Weighted clusters for the spin-1 bilinear-biquadratic model on the pendant-spin triangular lattice, J = (−1, −1), b = 1.5

Spins 1 sit on the infinite triangular lattice with one extra site hanging from every site. Its 2D cell has two sites (A, B), and A(1,0) is A shifted by (1,0) cells. Each cell's four bonds form two symmetry classes:
class 1, J₁ = −1: A–A(1,0), A–A(0,1), A–A(1,−1) (making a connected net)
class 2, J₂ = −1: A–B (to the pendant sites, making dimers)
H = Σ J [Sᵢ·Sⱼ + b (Sᵢ·Sⱼ)²] counts each bond once, with b = 1.5 and ħ = 1. Bound the ground-state energy per site, e.

Bounds are rounded outwards (lower ones down, upper ones up), and a tiny safety margin can shift even round values. Gaps and percentages come from the printed numbers.

Let c₁, c₂ be the means of ⟨S·S⟩ over each class and q₁, q₂ those of ⟨(S·S)²⟩ over each class. Then e = −1.5 c₁ − 0.5 c₂ − 2.25 q₁ − 0.75 q₂. One bond has S·S = −2, −1, 1 at total spin 0, 1, 2, with levels −4, −0.5, −2.5. Term by term, e ≥ −2 × 4 = −8.0000.

Any state bounds e from above. These repeat a unit along the given cell vectors, perhaps with commuting or disjoint gates on top, so that interval arithmetic can evaluate them on the infinite lattice.
optimized unit | repeated by | e ≤
two unentangled spins | (1,0) (0,1) | −6 + 10⁻⁶
two 10-site clusters | (5,−5) (1,1) | −6.0555
two 10-site clusters joined by three 3-site gates | (5,−5) (1,1) | −6.0717

For Anderson's cluster bound, spread one cell's total couplings, −3 for c₁, −1 for c₂, −4.5 for q₁ and −1.5 for q₂, over the matching terms in a cluster, to make an operator W. Averaged over its symmetry copies, ⟨W⟩ = 2e in the ground state, so e ≥ λ/2 for its lowest eigenvalue λ. The weights can be tuned, and other terms added with weights that cancel over equivalent places, since neither changes that average. These are six of 27 clusters tried with tuned weights, each the best trade-off of bound and simplicity in its size range, except III, picked as a weaker contrast:
I, a class-1 triangle with one of its twelve neighbours: A, A(1,0), A(0,1), B(1,0)
II, a class-1 bond with three of its ten neighbours: A, A(1,0), B, A(0,1), A(1,−1)
III, a class-1 triangle with three of its twelve neighbours: A, A(1,0), A(0,1), B, B(1,0), B(0,1)
IV, A with six of its seven neighbours: A, A(−1,0), A(0,−1), A(−1,1), A(0,1), A(1,−1), B
V, A with its seven neighbours: A, B, A(1,0), A(−1,0), A(0,1), A(0,−1), A(1,−1), A(−1,1)
VI, a class-1 bond with eight of its ten neighbours: A, A(1,0), A(0,1), A(1,−1), B, B(1,0), A(0,−1), A(1,1), A(−1,1), A(2,−1)

The table has certified lower bounds on e, with the number of free weights in brackets. The gap is from a row's best bound to the best trial state's energy, relative to 2.0717, that state's depth below the infinite-temperature energy −4.
cluster | sites | bonds by class | equal weights | tuned weights | added pair terms | added four-site terms | gap | seconds
I | 4 | 3+1 | −6.7248 | −6.6667 (2) | none free | none free | 29% | 0.1
II | 5 | 5+1 | −6.4777 | −6.4283 (4) | −6.4270 (6) | −6.4269 (7) | 17% | 0.2
III | 6 | 3+3 | −6.4901 | none free | none free | none free | 20% | <0.1
IV | 7 | 9+1 | −6.4012 | −6.3069 (8) | −6.3069 (16) | −6.3069 (47) | 11% | 1
V | 8 | 12+1 | −6.4142 | −6.2954 (2) | none free | none free | 11% | 0.7
VI | 10 | 13+2 | −6.3256 | −6.2491 (6) | −6.2464 (16) | not run | 8.4% | 13
On VI, tuned weights close 30% of the gap from −6.3256 and added pair terms 1.1%. The 5 sites of II beat the 6 of III by 0.0632.

Number the sites of VI from 1 to 10. Each row's terms share its weight evenly.
for | terms | equal weight | mean in a ground state of that W | tuned weight
c₁ | 1–2 | −3/13 | −0.118 | −3.4
c₁ | 1–3, 1–4, 2–3, 2–4 | −12/13 | −0.180 | 0.1
c₁ | 1–7, 1–9, 2–8, 2–10 | −12/13 | −0.260 | 0.1
c₁ | 3–8, 3–9, 4–7, 4–10 | −12/13 | −0.541 | 0.2
c₂ | 1–5, 2–6 | −1 | −0.749 | −1
q₁ | 1–2 | −9/26 | 2.020 | −3.6
q₁ | 1–3, 1–4, 2–3, 2–4 | −18/13 | 2.117 | −0.4
q₁ | 1–7, 1–9, 2–8, 2–10 | −18/13 | 2.225 | −0.7
q₁ | 3–8, 3–9, 4–7, 4–10 | −18/13 | 2.528 | 0.2
q₂ | 1–5, 2–6 | −1.5 | 2.748 | −1.5
Equal weights let q₁ be 2.020 on 1–2 but 2.528 on the equivalent 3–8. Tuning gives these two terms the weights −3.6 and 0.050, and both means become 2.225 in a mixture of the tuned W's lowest states. For total Sᶻ = 0, 1, 2, 3, 4, W's lowest levels are −12.5001, −12.4814, −12.4814, −12.4228, −12.4228, and no other sector goes below the least of them. With these rounded weights, interval Cholesky factorization proves W ≥ −12.5002, so e ≥ −6.2501. The table's −6.2491 comes from a separate certificate, with the weights tuned to seven decimals.

The best lower bound is the table's entry for VI with added pair terms, whose certificate isn't printed. So −6.2464 ≤ e ≤ −6.0717, which is 0.0717 to 0.2464 below the unentangled state's −6.
uncertified mean | optimum of cluster VI | best trial state | difference × coefficient in e
c₁ | −0.2353 | −0.1009 | −0.2016
c₂ | −0.3845 | −0.2413 | −0.0716
q₁ | 2.2248 | 2.0751 | 0.3368
q₂ | 2.3807 | 2.2331 | 0.1107
The last column adds up to 0.1743, which differs from cluster VI's gap of 0.1747 owing to rounding.

Retuning cluster V, without added terms, at other values of b gives these bounds, beside its uncertified means:
b | e ≥ | c₁ | c₂ | q₁ | q₂
0 | −2.0001 | 1.00 | 1.00 | 1.00 | 1.00
0.5 | −3.0001 | 1.00 | 1.00 | 1.00 | 1.00
1 | −4.0001 | 0.21 | 0.21 | 1.79 | 1.79
2 | −8.6007 | −0.25 | −0.52 | 2.24 | 2.52
2.5 | −10.9102 | −0.24 | −0.57 | 2.22 | 2.57
3.5 | −15.5347 | −0.23 | −0.63 | 2.21 | 2.63
Used as a trial state at another b, the original ground state has energy e + (−1.5 q₁ − 0.5 q₂)(b − 1.5), which can't be below that row's bound. Since e ≤ −6.0717, b = 3.5 gives 1.5 q₁ + 0.5 q₂ ≤ (−15.5347 + 6.0717)/(−2) ≤ 4.732 and b = 1 gives 1.5 q₁ + 0.5 q₂ ≥ (−4.0001 + 6.0717)/0.5 ≥ 4.143.